Cutting planes from counting electrons and coupling spins: 5 electrons in 7 orbitals of BeAs at 3.50 Å

BeAs, with its nuclei 3.50 Å apart along z. We keep 5 electrons in 7 localized ROHF/def2-TZVP orbitals of the doublet, and freeze the other 32. Filled in the mean field: 1 = s(Be), 2 = px(As). Half filled: 3 = py(As). Empty: 4 = pz(As), 5 = py(Be), 6 = px(Be), 7 = pz(Be).

H = Σ h_pq E_pq + ½ Σ (pq|rs)(E_pq E_rs − δ_qr E_ps), where E_pq = a_p†a_q + b_p†b_q, and a and b annihilate up and down electrons. Our bounds are for this finite model, defined by these rounded integrals, with h_pq = h_qp, (pq|rs) = (qp|rs) = (rs|pq) and all others zero. Repulsion integrals under 2 were replaced by their mean field. All energies are in millihartree.
h11 = −1134, h22 = −1299, h33 = −1307, h44 = −1307, h55 = −948, h66 = −948, h77 = −975, h14 = 65, h17 = −97, h26 = 16, h35 = 10, h47 = 25
(11|11) = 338, (11|22) = 155, (11|33) = 155, (11|44) = 175, (11|55) = 337, (11|66) = 336, (11|77) = 342, (22|22) = 376, (22|33) = 338, (22|44) = 337, (22|55) = 142, (22|66) = 144, (22|77) = 151, (33|33) = 389, (33|44) = 341, (33|55) = 143, (33|66) = 142, (33|77) = 150, (44|44) = 380, (44|55) = 159, (44|66) = 160, (44|77) = 171, (55|55) = 365, (55|66) = 326, (55|77) = 331, (66|66) = 364, (66|77) = 330, (77|77) = 374
(14|14) = 17, (15|15) = 71, (16|16) = 70, (17|17) = 74, (23|23) = 21, (24|24) = 22, (26|26) = 3, (34|34) = 22, (35|35) = 2, (45|45) = 4, (46|46) = 4, (47|47) = 3, (56|56) = 19, (57|57) = 20, (67|67) = 20
(11|14) = 35, (11|17) = 10, (11|26) = 11, (11|35) = 8, (11|47) = 4, (22|14) = −36, (22|17) = 29, (22|26) = −18, (22|35) = −11, (22|47) = 6, (33|14) = −36, (33|17) = 29, (33|26) = −15, (33|35) = −14, (33|47) = 6, (44|14) = −40, (44|17) = 34, (44|26) = −14, (44|35) = −10, (44|47) = 7, (55|14) = 40, (55|17) = 2, (55|26) = 11, (55|35) = 10, (55|47) = 3, (66|14) = 40, (66|17) = 2, (66|26) = 13, (66|35) = 8, (66|47) = 3, (77|14) = 36, (77|17) = −4, (77|26) = 11, (77|35) = 8, (77|47) = 2
(12|16) = 5, (12|24) = −4, (13|15) = 4, (13|34) = −4, (14|17) = −5, (14|26) = 5, (14|35) = 3, (15|34) = −2, (15|37) = 2, (15|45) = 16, (16|24) = −2, (16|27) = 2, (16|46) = 16, (17|47) = 11, (23|36) = −2, (24|46) = −2, (26|35) = 2, (27|67) = 2

How far can a lower bound on the energy E of the lowest doublet be raised by linear inequalities that can be derived by hand, with no new matrix conditions? The variational 2-RDM (two-electron reduced density matrix) lower bound, or bootstrap, is a semidefinite program. Its unknowns are the one- and two-body moments (expectation values), and it minimizes ⟨H⟩ under conditions that the true state meets. The moments that it finds, the minimizer, need not be those of any state. They can be taken real, and averaged over spin rotations and the changes of orbitals' signs that leave H unchanged. For an open shell, averaging over rotations makes the program smaller but the bound weaker. We start with the sum rules ⟨N⟩ = 5, ⟨E_pq N⟩ = 5⟨E_pq⟩ and ⟨S²⟩ = ¾, and with ⟨O†O⟩ ≥ 0 for every O that removes two electrons (the P condition), adds two (Q) or moves one (G). At each step we try several further conditions, and keep the cheapest that gains at least two thirds as much as the best.

For orbital 1, say, α1 = a1†a1, β1 = b1†b1, α1′ = 1 − α1, n1 = E11, m1 = 2 − n1, q1 = n1 − 1, S1 is its spin, and s1 projects on single occupation. A configuration lists the number of electrons in each orbital. The upper bound comes from a truncated configuration-interaction (CI) trial state, here CISD (up to two electrons moved from 2111000), at −3930.063. Its main configurations, with their weights rounded down, are 2111000 71.5%, 1111001 12.3%, 2110001 8.0%, 0111002 2.2%, 0111200 2.0%, 0111020 1.9%. We build several such states with the help of full CI, which is affordable here, and pick one with a small error. Full CI also guides the search, by showing how much is left to gain. Numbers are computed in floating point unless they are called proved. Proved bounds are rounded outwards. Unproved energies and gains can be off by 1 in their last digit, as we round them so that they add up. Working uses the printed numbers, an expectation value given without working uses the unrounded moments, and a 0 may be a small number rounded.

Step 1. P, Q and G give −3955.864, which leaves a gap of 25.801. We show a few of the moments, rounded, in units of 10⁻³. We mostly pick ones that differ a lot from the trial state's, or that a test below depends on.
moment | meaning | trial state | minimizer
m1q4 | holes in s(Be) times excess electrons in pz(As) | −7 | 136
S1·S2 | spin correlation of s(Be) and px(As) | −52 | −212
S1·S3 | spin correlation of s(Be) and py(As) | −52 | −188
S1·S4 | spin correlation of s(Be) and pz(As) | −64 | −174
S2·S4 | spin correlation of px(As) and pz(As) | −352 | 74
S3·S4 | spin correlation of py(As) and pz(As) | −369 | 88
E41 | an electron from s(Be) to pz(As) | −203 | −184
Against the trial state, the minimizer changes the terms of H that move no electrons by −0.09. Among the others, it saves most on moving an electron from s(Be) to pz(As) (−13.57), then a pair from px(As) to pz(As) (−4.18).

To find the numbered tests, we scan thousands of simple inequalities at the minimizer, and pick a few that it breaks, favouring short ones with a large estimated gain.

(1) Let T = S2 + S3 + S4, the spin of px(As), py(As) and pz(As), and R = S − T. They must couple to spin ½, so T·S = ½(S² + T² − R²) is 0 if T² = 0, and otherwise has these ranges: T² = ¾, −¼ to ¾; T² = 2, −½ to 1; T² = 15/4, −¾ to 5/4. So 3 + T² − 5 T·S ≥ 0.
⟨T²⟩ = ⟨¾ s2 + ¾ s3 + ¾ s4 + 2 S2·S3 + 2 S2·S4 + 2 S3·S4⟩ = ¾(762) + ¾(916) + ¾(573) + 2(193) + 2(74) + 2(88) ≈ 2398
⟨T·R⟩ = ⟨S1·S2 + S2·S5 + S2·S6 + S2·S7 + S1·S3 + S3·S5 + S3·S6 + S3·S7 + S1·S4 + S4·S5 + S4·S6 + S4·S7⟩ = −212 + (−14) + (−26) + (−116) + (−188) + (−29) + (−63) + (−127) + (−174) + (−5) + (−9) + (−137) = −1100
With T·S = T² + T·R, ⟨3 + T² − 5 T·S⟩ = ⟨3 − 4 T² − 5 T·R⟩ = 3000 − 4(2398) − 5(−1100) = −1092, which is impossible. The trial state gives 75.

(2) The spin of s(Be) can't pair fully with px(As), py(As) and pz(As) at once. They have spin j ≤ 3/2, and its product with a spin ½ is at least −(j + 1)/2. So S1·(S2 + S3 + S4) ≥ −(5/4) s1.
⟨(5/4) s1 + S1·S2 + S1·S3 + S1·S4⟩ = (5/4)(273) + (−212) + (−188) + (−174) ≈ −233, which is impossible. The trial state gives 8.

(3) X = α4 + α7 − α1′ takes integer values, so X(X − 1) ≥ 0.
⟨½X(X − 1)⟩ = ⟨α1′ − α1′α4 − α1′α7 + α4α7⟩ = 201 − 192 − 54 + 9 = −36, which is impossible. The trial state gives 24.7. Mixing in 36/60.7 ≈ 59% of the trial state would repair it, so alone it can close at most that much of the gap.

A triangle inequality says that the probabilities of an occupation pattern on three spin orbitals and of its opposite have a nonnegative sum.
A condition's cost is its number of Lagrange multipliers: one for an equation or inequality, and r(r + 1)/2 for each spin block with r rows, which makes 3724 for P, Q and G. Its gain is the rise in the bound when we add it and solve again.
condition | cost | gain
(1) alone | 1 | 11.533
(2) alone | 1 | 6.037
(3) alone | 1 | 0.256
(1), (2) and (3) | 3 | 11.904
(1) for every choice of orbitals | 35 | 11.533
(3) for every choice of orbitals | 35 | 0.258
all triangle inequalities | 728 | 0.479
We keep (1) alone, and the gap falls to 14.268.

Step 2.
moment | meaning | trial state | minimizer
m1q4 | holes in s(Be) times excess electrons in pz(As) | −7 | 165
S2·S4 | spin correlation of px(As) and pz(As) | −352 | −45
S3·S4 | spin correlation of py(As) and pz(As) | −369 | 3
S3·S5 | spin correlation of py(As) and py(Be) | 0 | −18
E41 | an electron from s(Be) to pz(As) | −203 | −188

(4) The spin of py(Be) can't pair fully with py(As) and pz(As) at once. They have spin j ≤ 1. So S5·(S3 + S4) ≥ −s5.
⟨s5 + S3·S5 + S4·S5⟩ = 6 + (−18) + (−3) = −15, which is impossible. The trial state gives 0.6.

(5) X = α4 + β6 + α7 − α1′ takes integer values, so X(X − 1) ≥ 0.
⟨½X(X − 1)⟩ = ⟨α1′ − α1′α4 − α1′β6 − α1′α7 + α4β6 + α4α7 + β6α7⟩ = 172 − 157 − 35 − 50 + 34 + 8 + 1 = −27, which is impossible. The trial state gives 14.1. So alone it can close at most 27/41.1 ≈ 66% of the gap.

(6) The spin of py(As) can couple to py(Be) only while that holds one electron, and S3·S5 is −¾ in a singlet and ¼ in a triplet. So S3·S5 ≥ −¾ s5.
⟨¾ s5 + S3·S5⟩ = ¾(6) + (−18) = −13.5, which is impossible. The trial state gives 0.5.

condition | cost | gain
(4) alone | 1 | 0.039
(5) alone | 1 | 0.258
(6) alone | 1 | 0.045
(2) alone | 1 | 0.244
(6) for every choice of orbitals | 42 | 0.064
(4) for every choice of orbitals | 105 | 0.160
all triangle inequalities | 728 | 0.364
The last addition has cut the gain of (2) from 6.037 to 0.244. We keep (5) alone, and the gap falls to 14.010.

Step 3.
moment | meaning | trial state | minimizer
S1·S3 | spin correlation of s(Be) and py(As) | −52 | −132
S3·S4 | spin correlation of py(As) and pz(As) | −369 | −26
S3·S6 | spin correlation of py(As) and px(Be) | 0 | −29
E42² | a pair from px(As) to pz(As) | 0 | −279
E43² | a pair from py(As) to pz(As) | 0 | −122

(7) Let T = S3 + S5 + S6, the spin of py(As), py(Be) and px(Be), and X = s3 − s5 − s6. If just 3 is singly occupied, X = 1 and a spin is left over, so T² ≥ ¾. Otherwise X ≤ 0. So T² ≥ ¾X.
⟨T² − ¾X⟩ = ⟨(3/2) s5 + (3/2) s6 + 2 S3·S5 + 2 S3·S6 + 2 S5·S6⟩ = (3/2)(8) + (3/2)(22) + 2(−25) + 2(−29) + 2(0) = −63, which is impossible. The trial state gives 2.8.

(8) The spin of s(Be) can't pair fully with px(As) and py(As) at once. They have spin j ≤ 1. So S1·(S2 + S3) ≥ −s1.
⟨s1 + S1·S2 + S1·S3⟩ = 204 + (−110) + (−132) = −38, which is impossible. The trial state gives 37. So alone it can close at most 38/75 ≈ 51% of the gap.

(9) An orbital that is empty or doubly occupied acts as a spin ½ (Anderson's pseudospin), which adding a pair flips. W = ¼[(n3 − 1)(n4 − 1) − (E34² + E43²)] is a product of the pseudospins of py(As) and pz(As). It is ¼ or −¾ if neither is singly occupied, and otherwise 0. So W ≤ ¼(1 − s3).
⟨¼(1 − s3) − W⟩ = ⟨¼ − ¼ s3 − ¼ q3q4 + ½ E43²⟩ = 250 − ¼(916) − ¼(−93) + ½(−122) = −16.75, which is impossible. The trial state gives 0.4.

condition | cost | gain
(7) alone | 1 | 0.091
(8) alone | 1 | 0.082
(9) alone | 1 | 0.028
(2) alone | 1 | 0.111
(9) for every choice of orbitals | 42 | 0.028
(7) for every choice of orbitals | 105 | 0.091
(8) for every choice of orbitals | 105 | 0.328
all triangle inequalities | 728 | 0.143
We keep (8) for every choice of orbitals, and the gap falls to 13.682.

In one more step we solve with 5 conditions, but the one that we would keep narrows the gap by under 1%. We stop without it.

Erdahl's T1 condition is ⟨O†O + OO†⟩ ≥ 0 for any sum O of products of three annihilators. The three-body terms cancel. T2 is like T1, but for products of a creator followed by two annihilators. T2′ extends T2 by letting each of its two squares add its own single annihilators, on any of the same orbitals, to O.
These three additions cost 107, and close 47% of the gap. Leaving out each addition in turn would lose 5.064, 0.426 and 0.328. For comparison, P, Q and G would leave 22.981 with all of T1 at a cost of 6958, or 7.143 with all of T2′ at a cost of 74781. On top of all of T2′, our inequalities would still gain 2.451, so it doesn't imply them all.

For the member of the multiplet with Sz = S, which S₊ annihilates, instead of the average over rotations, P, Q and G alone would cost 10675 and leave an energy gap of 10.873.

For the conditions that we kept, the Lagrange multipliers write H as a constant plus terms with nonnegative expectation values (a sum-of-squares certificate, too long to print). Rounding them and the trial state, checking in exact arithmetic and rounding the result outwards proves −3943.745 ≤ E ≤ −3930.062.
Evaluating the certificate in the trial state shows where the remaining gap is, rounded so as to add up: 2.622 in P, 0.859 in Q, 8.680 in G, 0.909 in (1), 0.364 in (5) and 0.248 in (8) for every choice of orbitals. Full CI gives −3931.478, so 1.415 of the gap is the trial state's own error.